Choosing N-representability conditions beyond P, Q and G: one B≡S bond and one lone pair of BS⁻ at 1.68 Å

BS⁻, with its nuclei 1.68 Å apart along z. We keep 8 electrons in 7 atom-centred combinations of RHF/cc-pVDZ orbitals, and freeze the other 14. They are 1 = sp(B), 2 = sp(B→S), 3 = sp(S→B), 4 = px(B), 5 = px(S), 6 = py(B), 7 = py(S).

H = Σ h_pq E_pq + ½ Σ (pq|rs)(E_pq E_rs − δ_qr E_ps), where E_pq = a_p†a_q + b_p†b_q, and a and b annihilate up and down electrons. Our bounds are for this finite model, defined by these rounded integrals, with h_pq = h_qp, (pq|rs) = (qp|rs) = (rs|pq) and all others zero. Repulsion integrals under 2 were replaced by their mean field. All energies are in millihartree.
h11 = −2200, h22 = −2731, h33 = −3019, h44 = −2341, h55 = −2540, h66 = −2341, h77 = −2540, h12 = −173, h13 = 62, h23 = −561, h45 = −99, h67 = −99
(11|11) = 480, (11|22) = 402, (11|33) = 267, (11|44) = 430, (11|55) = 219, (11|66) = 430, (11|77) = 219, (22|22) = 625, (22|33) = 437, (22|44) = 484, (22|55) = 322, (22|66) = 484, (22|77) = 322, (33|33) = 643, (33|44) = 328, (33|55) = 472, (33|66) = 328, (33|77) = 472, (44|44) = 492, (44|55) = 268, (44|66) = 441, (44|77) = 260, (55|55) = 472, (55|66) = 260, (55|77) = 419, (66|66) = 492, (66|77) = 268, (77|77) = 472
(12|12) = 24, (13|13) = 11, (14|14) = 72, (15|15) = 2, (16|16) = 72, (17|17) = 2, (23|23) = 18, (24|24) = 56, (25|25) = 5, (26|26) = 56, (27|27) = 5, (34|34) = 3, (35|35) = 58, (36|36) = 3, (37|37) = 58, (45|45) = 5, (46|46) = 26, (57|57) = 27, (67|67) = 5
(11|12) = −27, (11|13) = 30, (11|23) = −4, (11|45) = −14, (11|67) = −14, (22|12) = 30, (22|13) = −7, (22|23) = 41, (22|45) = 2, (22|67) = 2, (33|12) = 25, (33|13) = −47, (33|23) = 44, (33|45) = 6, (33|67) = 6, (44|12) = 17, (44|13) = 9, (44|23) = 14, (44|45) = −7, (44|67) = −6, (55|12) = 22, (55|13) = −32, (55|23) = 14, (66|12) = 17, (66|13) = 9, (66|23) = 14, (66|45) = −6, (66|67) = −7, (77|12) = 22, (77|13) = −32, (77|23) = 14
(12|13) = −11, (12|23) = 7, (12|45) = 3, (12|67) = 3, (13|23) = −6, (13|45) = −2, (13|67) = −2, (14|15) = −8, (14|24) = 37, (14|25) = 6, (14|34) = 4, (14|35) = 10, (15|24) = −3, (15|35) = −6, (16|17) = −8, (16|26) = 37, (16|27) = 6, (16|36) = 4, (16|37) = 10, (17|26) = −3, (17|37) = −6, (23|45) = 6, (23|67) = 6, (24|25) = 9, (24|34) = 4, (24|35) = 19, (25|34) = 3, (25|35) = 7, (26|27) = 9, (26|36) = 4, (26|37) = 19, (27|36) = 3, (27|37) = 7, (34|35) = 7, (36|37) = 7, (45|67) = 3, (46|57) = 4

How cheaply can we bound the energy E of the lowest singlet to within 0.2? The variational 2-RDM (two-electron reduced density matrix) lower bound, or bootstrap, is a semidefinite program. Its unknowns are the one- and two-body moments (expectation values), and it minimizes ⟨H⟩ under conditions that the true state meets. The moments that it finds, the minimizer, need not be those of any state. They can be taken real, and averaged over spin rotations and the changes of orbitals' signs that leave H unchanged. We start with the sum rules ⟨N⟩ = 8, ⟨E_pq N⟩ = 8⟨E_pq⟩ and ⟨S²⟩ = 0, and with ⟨O†O⟩ ≥ 0 for every O that removes two electrons (the P condition), adds two (Q) or moves one (G). At each step we try further conditions, going on to larger ones, up to a limit, if none gains much. We shortlist them by their results, and from that list keep the cheapest that meets the target, or else the cheapest that gains at least three quarters as much as the best.

For orbital 1, say, α1 = a1†a1, β1 = b1†b1, α1′ = 1 − α1, n1 = E11, m1 = 2 − n1, q1 = n1 − 1, S1 is its spin, and s1 projects on single occupation. A configuration lists the number of electrons in each orbital. The upper bound comes from a trial state, here the lowest singlet eigenvector, at −11870.347. Its main configurations, with their weights rounded down, are 2110202 18.4%, 2110211 13.1%, 2111102 13.1%, 2020211 9.1%, 2021102 9.1%, 2020202 8.4%. Numbers are computed in floating point unless they are called proved. Proved bounds are rounded outwards. Unproved energies and gains can be off by 1 in their last digit, as we round them so that they add up. Working uses the printed numbers, an expectation value given without working uses the unrounded moments, and a 0 may be a small number rounded.

Step 1. P, Q and G give −11875.686, which leaves a gap of 5.339. We show a few of the moments, rounded, in units of 10⁻⁵. We mostly pick ones that differ a lot from the trial state's, or that a test below depends on.
moment | meaning | trial state | minimizer
m7 | holes in py(S) | 39382 | 40221
m1q4 | holes in sp(B) times excess electrons in px(B) | 1174 | 2599
m1q6 | holes in sp(B) times excess electrons in py(B) | 1174 | 2599
S2·S5 | spin correlation of sp(B→S) and px(S) | −851 | −1593
S2·S7 | spin correlation of sp(B→S) and py(S) | −851 | −1593
E21 | an electron from sp(B) to sp(B→S) | 3327 | 3151
E41² | a pair from sp(B) to px(B) | −17374 | −18093
Against the trial state, the minimizer changes the terms of H that move no electrons by −5.89. Among the others, it saves most on moving an electron from sp(B) to sp(B→S) (−2.44).

Erdahl's T1 condition is ⟨O†O + OO†⟩ ≥ 0 for any sum O of products of three annihilators. The three-body terms cancel. T2 is like T1, but for products of a creator followed by two annihilators. The negative eigenvalues of the whole T1 matrix, over spin orbitals, add up to −18654 in those units, with most weight on products of the orbitals 146 (15%), 145 (5%), 167 (5%) and 147 (5%). Those of T2 add up to −80103, led by 4†16 (2%), 6†14 (2%), 1†14 (2%) and 1†16 (2%).

To find the numbered tests, we scan thousands of simple inequalities at the minimizer, and pick a few that it breaks, favouring short ones with a large estimated gain.

(1) This tests the amplitude for moving two electrons from px(B) and px(S) to py(B) and py(S) with the T1 operators u = a1a4a5 and v = a1a6a7, writing (u,v) for ⟨u†v + vu†⟩.
(u,u) = ⟨α1α4α5 + α1′α4′α5′⟩ = ⟨α4 − α1′α4 + α1′α5′ − α4α5′⟩ = 21406 − 2115 + 707 − 20085 = −87, which is already impossible
(v,v) = ⟨α1α6α7 + α1′α6′α7′⟩ = ⟨α6 − α1′α6 + α1′α7′ − α6α7′⟩ = 21406 − 2115 + 707 − 20085 = −87, which is already impossible
(u,v) = ⟨a6†a7†a5a4⟩ = 26
For O = u − v, (O,O) = −87 + (−87) − 2(26) = −226, which is impossible. The trial state gives 111. Mixing in 226/337 ≈ 67% of the trial state would repair it, so alone it can close at most that much of the gap.

(2) X = α1′ + α7′ − α6 takes integer values, so X(X − 1) ≥ 0.
⟨½X(X − 1)⟩ = ⟨α6 − α1′α6 + α1′α7′ − α6α7′⟩ = 21406 − 2115 + 707 − 20085 = −87, which is impossible. The trial state gives 44. So alone it can close at most 87/131 ≈ 66% of the gap.

Braces limit O to some orbitals. Three sets in braces give the orbitals for each of O's three factors. Doublet or quartet limits O to that spin. We can ask that a few orbitals have a positive reduced density matrix, with only the electron numbers and spins that the other orbitals can complete. Its higher moments are new unknowns, shared with any other condition on those orbitals.
A condition's cost is its number of Lagrange multipliers: one for an equation or inequality, and r(r + 1)/2 for each spin block with r rows, which makes 3724 for P, Q and G. Its least eigenvalue is that of its matrix at the current minimizer, in the moments' units, with a row for each distinct product of operators. Its gain is the rise in the bound when we add it and solve again. A density matrix has a row for each allowed state. Higher moments are chosen to make the least eigenvalue as large as possible, even where kept conditions share them.
To search for good orbitals for a type of condition, we estimate the gains of many choices, solve with up to three of the most promising, and list the best. Other candidates may just take the orbitals of a numbered test. In all we solve with 16 conditions, and list 8.
condition | cost | least eigenvalue | gain
(1) alone | 1 | – | 0.175
(2) alone | 1 | – | 0.028
(1) with any coefficients | 3 | −112 | 0.175
quartet T2 on {1,2,3} | 45 | −150 | 0.185
density matrix of {1,2,3} | 105 | −26 | 0.446
T1 on {1,4,6,7} | 220 | −417 | 0.256
quartet T1 | 630 | −360 | 1.562
doublet T2 on {1,2,3}†{6,7}{1,2,3} | 666 | −584 | 0.591
We keep quartet T1, and the gap falls to 3.777.

Step 2. The unit is now 10⁻⁴.
moment | meaning | trial state | minimizer
s6 | py(B) singly occupied | 3537 | 3580
S2·S5 | spin correlation of sp(B→S) and px(S) | −85 | −140
S4·S6 | spin correlation of px(B) and py(B) | 50 | 107
S6·S7 | spin correlation of py(B) and py(S) | −2642 | −2706
E21 | an electron from sp(B) to sp(B→S) | 333 | 365

The negative eigenvalues of T1 add up to −998, led by 146 (19%), 114 (4%), 116 (4%) and 147 (3%). Those of T2 add up to −5797, led by 4†45 (3%), 6†67 (3%), 4†46 (2%) and 6†46 (2%).

(3) X = β6 + α7′ − α6 takes integer values, so X(X − 1) ≥ 0.
⟨½X(X − 1)⟩ = ⟨α6 − α6β6 − α6α7′ + β6α7′⟩ = 2140 − 350 − 2006 + 202 = −14, which is impossible. The trial state gives 7.

We solve with 32 conditions, and list 12. From a long list like this one we also drop some at random, but never the best of all.
condition | cost | least eigenvalue | gain
density matrix of {6,7} | 15 | −3.9 | 0.003
(3) for every choice of orbitals | 42 | – | 0.003
density matrix of {1,2,3} | 105 | −1.1 | 0.134
doublet T2 on {1,2,3}†{6,7}{1,2,3} | 666 | −47 | 0.354
T2 on {1,2,3}†{4,5}{1,2,3} | 837 | −47 | 0.394
T1 on {1,4,5,6,7} | 875 | −53 | 0.273
density matrix of {1,2,6,7} | 902 | −1.1 | 0.336
T2 on {1,2,3}†{1,4,6}{1,5,7} | 1626 | −26 | 0.488
doublet T2 on {1,2,3}†{1,6}{1,2,4,5,7} | 1653 | −28 | 0.439
T1 on {1,2,4,5,6,7} | 2695 | −60 | 0.645
quartet T2 on {1,2,3,5,6,7}†{1,4,5,6,7}{3,4,5,6,7} | 4095 | −41 | 0.464
T2 on {1,4,5,6}†{1,4,5,6}{1,4,6,7} | 5098 | −59 | 0.347
We keep T2 on {1,2,3}†{1,4,6}{1,5,7}, and the gap falls to 3.289.

Step 3.
moment | meaning | trial state | minimizer
S3·S4 | spin correlation of sp(S→B) and px(B) | −80 | −119
S3·S6 | spin correlation of sp(S→B) and py(B) | −80 | −119
S4·S6 | spin correlation of px(B) and py(B) | 50 | 97
E21 | an electron from sp(B) to sp(B→S) | 333 | 368
E41E42 | electrons from sp(B) to px(B) and from sp(B→S) to px(B) | −87 | −128

The negative eigenvalues of T1 add up to −714, led by 146 (15%), 445 (5%), 667 (5%) and 123 (4%). Those of T2 add up to −4214, led by 1†45 (2%), 1†67 (2%), 1†47 (2%) and 1†56 (2%).

We solve with 8 conditions, and list 5.
condition | cost | least eigenvalue | gain
density matrices of {1,2,3,6} and {1,2,3,7} | 1804 | −0.41 | 0.424
doublet T2 on {1,2,3,4}†{1,4,5}{1,2,4,5} | 1830 | −16 | 0.216
quartet T2 on {1,2,3,4,5,7} | 4095 | −25 | 0.425
all of T1 | 6958 | −47 | 1.256
quartet T2 | 10878 | −39 | 1.511
We keep all of T1, and the gap falls to 2.033.

Step 4.
moment | meaning | trial state | minimizer
m1 | holes in sp(B) | 539 | 599
S1·S5 | spin correlation of sp(B) and px(S) | 3 | −7
S2·S3 | spin correlation of sp(B→S) and sp(S→B) | −3882 | −3915
E21 | an electron from sp(B) to sp(B→S) | 333 | 346
E21E31 | electrons from sp(B) to sp(B→S) and from sp(B) to sp(S→B) | 206 | 275
Against the trial state, the minimizer changes the terms of H that move no electrons by −1.66. Among the others, it saves most on moving an electron from sp(B) to sp(B→S) (−0.68), then a pair from sp(B) to px(B) (−0.37), then a pair from sp(B) to py(B) (−0.37).

The negative eigenvalues of T2 add up to −796, led by 1†23 (4%), 1†13 (2%), 1†14 (2%) and 1†16 (2%).

(4) This tests the amplitude for moving an electron from sp(B→S) to sp(S→B) with the T2 operators u = b1†a2a3, v = b1†a1a3, w = b2†a1a2 and x = b2†a1a3.
(u,u) = ⟨β1′α2α3 + β1α2′α3′⟩ = ⟨1 − β1′ − α2 − α3 + β1′α2 + β1′α3 + α2α3⟩ = 11
(v,v) = ⟨α1β1′α3 + α1′β1α3′⟩ = ⟨α1′ − α1′β1′ − α1′α3 + β1′α3⟩ = 24
(w,w) = ⟨α1α2β2′ + α1′α2′β2⟩ = ⟨α2 − α1′α2 + α1′β2 − α2β2⟩ = 2617
(x,x) = ⟨α1β2′α3 + α1′β2α3′⟩ = ⟨α3 + α1′β2 − α1′α3 − β2α3⟩ = 3281
(u,v) = ⟨−a2†a1 + a2†a1β1′ + a2†a1α3⟩ = −14
(u,w) = ⟨a3†b2†b1a1⟩ = 138
(u,x) = ⟨−a2†b2†b1a1⟩ = 134
(v,w) = ⟨−a3†b2†b1a2⟩ = −59
(v,x) = ⟨b2†b1α1′ − b2†b1α3⟩ = −104
(w,x) = ⟨a3†a2 − a3†a2α1′ − a3†a2β2⟩ = 2789
For O = 20u + 12v − 3w + 2x, (O,O) = 400(11) + 144(24) + 9(2617) + 4(3281) + 480(−14) − 120(138) + 80(134) − 72(−59) + 48(−104) − 12(2789) = −2239, which is impossible. The trial state gives 2901.

T2′ extends T2 by letting each of its two squares add its own single annihilators, on any of the same orbitals, to O.
We solve with 9 conditions, and list 7.
condition | cost | least eigenvalue | gain
(4) for every choice of orbitals | 210 | – | 0.032
density matrix of {1,2,3,4} | 902 | −0.33 | 0.301
density matrices of {1,2,3,4} and {1,2,3,5} | 1804 | −0.33 | 0.303
doublet T2 on {1,2,3,5}†{1,2,3,4,5}{1,2,3,4,5} | 5050 | −9.2 | 0.189
quartet T2 | 10878 | −9.2 | 0.540
T2 on {1,2,3,4,7}†{1,2,3,5,6}{1,3,4,5,6,7} | 29360 | −10 | 0.461
all of T2′ | 74781 | −42 | 1.855
We keep all of T2′, and the gap falls to 0.178.

These four additions cost 83995, and meet the target. Leaving out each addition in turn would lose 0.000, 0.000, 0.000 and 1.855. So all of T1, the costliest that the target can spare, could now be dropped, which would save 6958 and leave a gap of 0.178. For comparison, P, Q and G would leave 2.049 with all of T1 at a cost of 6958.

For the conditions that we kept, the Lagrange multipliers write H as a constant plus terms with nonnegative expectation values (a sum-of-squares certificate, too long to print). Rounding them and the trial state, checking in exact arithmetic and rounding the result outwards proves −11870.525 ≤ E ≤ −11870.346.
Evaluating the certificate in the trial state shows where the remaining gap is, rounded so as to add up: 0.022 in Q, 0.021 in G, 0.008 in all of T1 and 0.127 in all of T2′. The other conditions have under 0.001 each.